Magnetization curves of an Ising model on the stacked honeycomb lattice, with J₁, J₂ and J₃′

The infinite stacked honeycomb lattice consists of the integer points (x, y, z) with x − y not divisible by 3, with metric R² = x² + xy + y² + 2z². Each site has a spin σ = ±1, and H = Σ J σᵢσⱼ, counting each pair once, with couplings labelled by symmetry class.

class | R² | example | pairs per site
1 | 1 | (1,0,0) to (0,1,0) | 3/2
2 | 2 | (1,0,0) to (1,0,1) | 1
3′ | 3 | (2,0,0) to (0,1,0), Δz = 0 | 3

Bound the least energy per site E₀ at each magnetization M from 0 to 1, for (J₁, J₂, J₃′) = (5, −5, 3), (10, 2, 7) and (6, 3, 2).

With spatial averages M = ⟨σ⟩ and C = ⟨σᵢσⱼ⟩, the energy per site is E = (3/2)J₁C₁ + J₂C₂ + 3J₃′C₃′. An inequality that holds in every state of a small cluster can be averaged over all the cluster's symmetry images. That makes it a linear constraint on these moments in any configuration, periodic or not. Below, a, b, c, … are the values on a cluster's sites, in order, and brackets give the classes of their pairs. Coexisting domains of two structures attain the chord between their points (M, E). Kanamori's method proves a chord to be E₀ by writing E minus the chord as a sum of nonnegative terms.

For (5, −5, 3), E = (15/2)C₁ − 5C₂ + 9C₃′. A search of periodic cells suggests these structures, with moments (M, C₁, C₂, C₃′):
I: σ = −1 only where x + y ≡ 0 mod 2 (4-site cell); (0, −1/3, 1, −1/3); E = −21/2
II: σ = −1 only where y ≡ 0 mod 3 (6-site cell); (1/3, 1/9, 1, −1/3); E = −43/6
III: σ = −1 only at (0,1,0), (2,1,0), with periods (0,0,1), (2,2,0), (−2,4,0) (8-site cell); (1/2, 0, 1, 0); E = −5
IV: σ = +1 everywhere; (1, 1, 1, 1); E = 23/2

On the equilateral triangle a (2,0,0), b (0,1,0), c (1,2,0) [all pairs in class 3′], ⟨(a+b+c)²⟩ = 3 + 6C₃′ ≥ 1, as the sum is odd, so L₁ = 1 + 3C₃′ ≥ 0.
On the centred triangle a (1,−1,0), b (1,0,0), c (2,0,0), d (0,1,0) [ab, bc, bd in class 1; ac, ad, cd in 3′], ⟨(a+b+c+d−1)²⟩ = 5 − 8M + 6C₁ + 6C₃′ ≥ 1, so L₂ = 2 − 4M + 3C₁ + 3C₃′ ≥ 0.
Chord I–II is exact, as E − (10M − 21/2) = (1/2)L₁ + (5/2)L₂ + 5(1 − C₂) ≥ 0.
On (2,0,0), (0,1,0) [in class 3′], L₃ = ⟨(1−a)(1−b)⟩ = 1 − 2M + C₃′ ≥ 0.
Chord II–III is exact, as E − (13M − 23/2) = (5/2)L₂ + (3/2)L₃ + 5(1 − C₂) ≥ 0.
On (1,0,0), (0,1,0) [in class 1], L₄ = ⟨(1−a)(1−b)⟩ = 1 − 2M + C₁ ≥ 0.
Chord III–IV is exact, as E − (33M − 43/2) = 9L₃ + (15/2)L₄ + 5(1 − C₂) ≥ 0.

So in a field, with energy E − hM, M = 0 for 0 < h < 10, M = 1/3 for 10 < h < 13, M = 1/2 for 13 < h < 33 and M = 1 for h > 33. A linear program at fixed M also bounds E₀, starting from the range that the one-site moment leaves each term alone (Fréchet's inequalities). The table gives its bound at the M of I, II and III as larger clusters are admitted, and the worst gap there, relative to the 21/2 by which I beats a random arrangement with the same M, which has E = 0.

M | 0 | 1/3 | 1/2 | gap
each term alone (Fréchet) | −43/2 | −21/2 | −5 | 105%
plus L on ≤ 3 sites | −31/2 | −21/2 | −5 | 48%
plus L on ≤ 4 sites | −21/2 | −43/6 | −5 | 0

For (10, 2, 7), E = 15C₁ + 2C₂ + 21C₃′. The candidates are:
V: σ = −1 only where x + y + z ≡ 0 mod 2 (4-site cell); (0, −1/3, −1, −1/3); E = −14
VI: σ = −1 only where x + y + z ≡ 0 mod 3 (6-site cell); (1/3, 1/9, −1/3, −1/3); E = −6
VII: σ = −1 only at (0,1,0), (1,0,1), with periods (1,1,1), (1,1,−1), (−3,3,1) (8-site cell); (1/2, 0, 0, 0); E = 0
IV: M = 1, E = 38

On (1,0,0), (1,0,1) [in class 2], L₅ = ⟨(1−a)(1−b)⟩ = 1 − 2M + C₂ ≥ 0.
Chord V–VI is exact, as E − (24M − 14) = 2L₁ + 5L₂ + 2L₅ ≥ 0.
Chord VI–VII is exact, as E − (36M − 18) = 5L₂ + 6L₃ + 2L₅ ≥ 0.
Chord VII–IV is exact, as E − (76M − 38) = 21L₃ + 15L₄ + 2L₅ ≥ 0.
So M = 0 for 0 < h < 24, M = 1/3 for 24 < h < 36, M = 1/2 for 36 < h < 76 and M = 1 for h > 76. At M = 0 the linear program's bound, with Fréchet's inequalities always kept, drops from −14 to −18 without L₁ and −24 without L₂. No other single L matters there.

For (6, 3, 2), E = 9C₁ + 3C₂ + 6C₃′. The candidates are:
V: M = 0, E = −8
VIII: σ = −1 only at (0,−1,0), (2,0,0), (0,1,0), (1,2,0), (1,0,1), (0,2,1), with periods (0,0,2), (3,0,1), (−2,4,0) (16-site cell); (1/4, −1/2, −1/2, 1/6); E = −5
VII: M = 1/2, E = 0
IV: M = 1, E = 18

On a (1,−1,0), b (1,0,0), c (2,0,0), d (0,1,0), e (1,−1,1), f (1,0,1), g (2,0,1), k (0,1,1), add these lines, whose means follow the arrows:
  −(a + b + c + d + e + f + g + k) → −8M
  2(ab + bc + bd + ef + fg + fk) → 12C₁
  ae + cg + dk − bf → 2C₂
  ac + ad + cd + eg + ek + gk → 6C₃′
Over 2⁸ states the least sum is −8, so L₆ = 4 − 4M + 6C₁ + C₂ + 3C₃′ ≥ 0.
Chord V–VIII is exact, as E − (12M − 8) = L₂ + 2L₅ + L₆ ≥ 0.
Chord VIII–VII is exact, as E − (20M − 10) = 2L₂ + 3L₄ + 3L₅ ≥ 0.
Chord VII–IV is exact, as E − (36M − 18) = 6L₃ + 9L₄ + 3L₅ ≥ 0.
So M = 0 for 0 < h < 12, M = 1/4 for 12 < h < 20, M = 1/2 for 20 < h < 36 and M = 1 for h > 36. At M = 0 the linear program's bound drops from −8 to −10 without L₆. No other single L matters there.

The searches whose results were kept took 0.2 s, with candidate clusters and inequalities already listed.